Bounds on the magnetization curve of the spin-1 Heisenberg antiferromagnet on the stacked honeycomb lattice, J = (1, 1/3)

Spins 1 sit on the infinite stacked honeycomb lattice (identical layers directly above each other). Its 3D cell has two sites (A1, A2), and A2(−1,0,0) is A2 shifted by (−1,0,0) cells. Each cell's five bonds form two symmetry classes:
class 1, J₁ = 1: A1–A2, A1–A2(−1,0,0), A1–A2(0,−1,0) (in a layer, making sheets)
class 2, J₂ = 1/3: A1–A1(0,0,1), A2–A2(0,0,1) (between layers, making chains)
H = Σ J Sᵢ·Sⱼ − h Σ Sᶻᵢ counts each bond once, with ħ = 1. Bound the ground-state energy per site e at every h ≥ 0, and the field h* at which all spins become polarized.

Decimal bounds and ranges are rounded outwards (lower ends down, upper ends up). Gaps and the trial energy's size come from the rounded bounds.

Let c₁, c₂ be the mean of ⟨S·S⟩ over each class, and m that of ⟨Sᶻ⟩. Then e = (3/2)c₁ + (1/3)c₂ − hm. A piece with total spin T has Tᶻ ≤ T, so any rising line under its levels, plotted against T, is an operator inequality in Tᶻ. Averaged over the piece's symmetry copies, it holds for these means in any state. S₁, S₂, … are a piece's spins as listed, and a sum of spins shares its letter with its quantum number.

The bond A1–A2 has levels −2, −1, 1 at T = 0, 1, 2, so c₁ ≥ max[−2, 2m − 2, 4m − 3].
The bond A1–A1(0,0,1) likewise gives c₂ ≥ max[−2, 2m − 2, 4m − 3].
(a) On the four-arm star {A1, A2, A1(0,0,1), A2(−1,0,0), A2(0,−1,0)}, K = S₂+S₃+S₄+S₅ and T = S₁+K give S₁·K = (1/2)T(T+1) − (1/2)K(K+1) − 1. Its lowest level for each T is −2, −3, −4, −5, −1, 4 at T = 0, 1, 2, 3, 4, 5, and Tᶻ averages to 5m. So
  3c₁ + c₂ ≥ max[−5, 20m − 17, 25m − 21].
(b) On the square {A1, A2(0,0,1), A2, A1(0,0,1)} (opposite corners first), K = S₁+S₂, L = S₃+S₄ and T = K+L give K·L = (1/2)T(T+1) − (1/2)L(L+1) − (1/2)K(K+1). Its lowest level for each T is −6, −5, −3, 0, 4 at T = 0, 1, 2, 3, 4, and Tᶻ averages to 4m. So
  2c₁ + 2c₂ ≥ max[−6, 4m − 6, 8m − 7, 12m − 9, 16m − 12].
(c) On the three-arm star {A1, A2, A2(−1,0,0), A2(0,−1,0)}, K = S₂+S₃+S₄ and T = S₁+K give S₁·K = (1/2)T(T+1) − (1/2)K(K+1) − 1. Its lowest level for each T is −2, −3, −4, −1, 3 at T = 0, 1, 2, 3, 4, and Tᶻ averages to 4m. So
  3c₁ ≥ max[−4, 12m − 10, 16m − 13].

Minimizing e under these, with c₁ ≤ 1, c₂ ≤ 1 and |m| ≤ 1, gives a broken line:
h | optimal c₁, c₂ | optimal m | e ≥
0 to 4/3 | −4/3, −1 | 7/24 | −7/3 − (7/24)h
4/3 to 11/3 | −4/3, −5/6 | 1/3 | −41/18 − (1/3)h
11/3 to 20/3 | −1, −1/2 | 1/2 | −5/3 − (1/2)h
20/3 to 22/3 | 0, 0 | 3/4 | −(3/4)h
above 22/3 | 1, 1 | 1 | 11/6 − h
As e is concave in h, and its slope is at least −1, only the corners need proof, each by a positive combination of the inequalities:
  h = 0: e = (1/3)(3c₁ + c₂) + (1/2)c₁ ≥ −5/3 − 2/3 = −7/3
  h = 4/3: e = (1/3)(c₁ + c₂ − 4m) + (7/6)c₁ ≥ −7/6 − 14/9 = −49/18
  h = 11/3: e = (7/6)(c₁ − 2m) + (1/3)(c₁ + c₂ − 4m) ≥ −7/3 − 7/6 = −7/2
  h = 20/3: e = (7/6)(c₁ − 4m) + (1/3)(c₁ + c₂ − 6m) ≥ −7/2 − 3/2 = −5
  h = 22/3: e = (3/2)(c₁ − 4m) + (1/3)(c₂ − 4m) ≥ −9/2 − 1 = −11/2

Trial states give upper bounds. In the cone state the spins have azimuth 0° at A1, 180° at A2, advancing by 0°, 0° and 180° per cell along the axes, and one polar angle θ. So e ≤ −(11/6) sin²θ + (11/6) cos²θ − h cos θ, which is least at cos θ = (3/22)h, up to 1.
State 1 has all spins up: c₁ = 1, c₂ = 1 and m = 1, so e ≤ 11/6 − h.

The pieces are added one at a time below. Gaps are relative to 1.833, the size of the trial energy at h = 0. The last column is what the inequalities allow once e is at most the trial energy, before that is rounded.
h | e ≥ from bonds | with (a) | with (b) | with (c) | e ≤ | gap | m over its saturated value
0 | −3.667 | −2.667 | −2.667 | −2.334 | −1.833 (cone) | 27% | ≤ 0.46
2 | −3.667 | −3.042 | −2.980 | −2.945 | −2.106 (cone) | 46% | ≤ 0.63
4 | −3.834 | −3.834 | −3.667 | −3.667 | −2.924 (cone) | 41% | 0.14 to 0.78
6 | −4.834 | −4.834 | −4.667 | −4.667 | −4.287 (cone) | 21% | 0.33 to 0.91

Above h = 22/3 the lower bound equals the polarized state's energy, so h* ≤ 22/3 < 7.334. The cone is lower than that state up to h = 22/3. So h* = 22/3 exactly.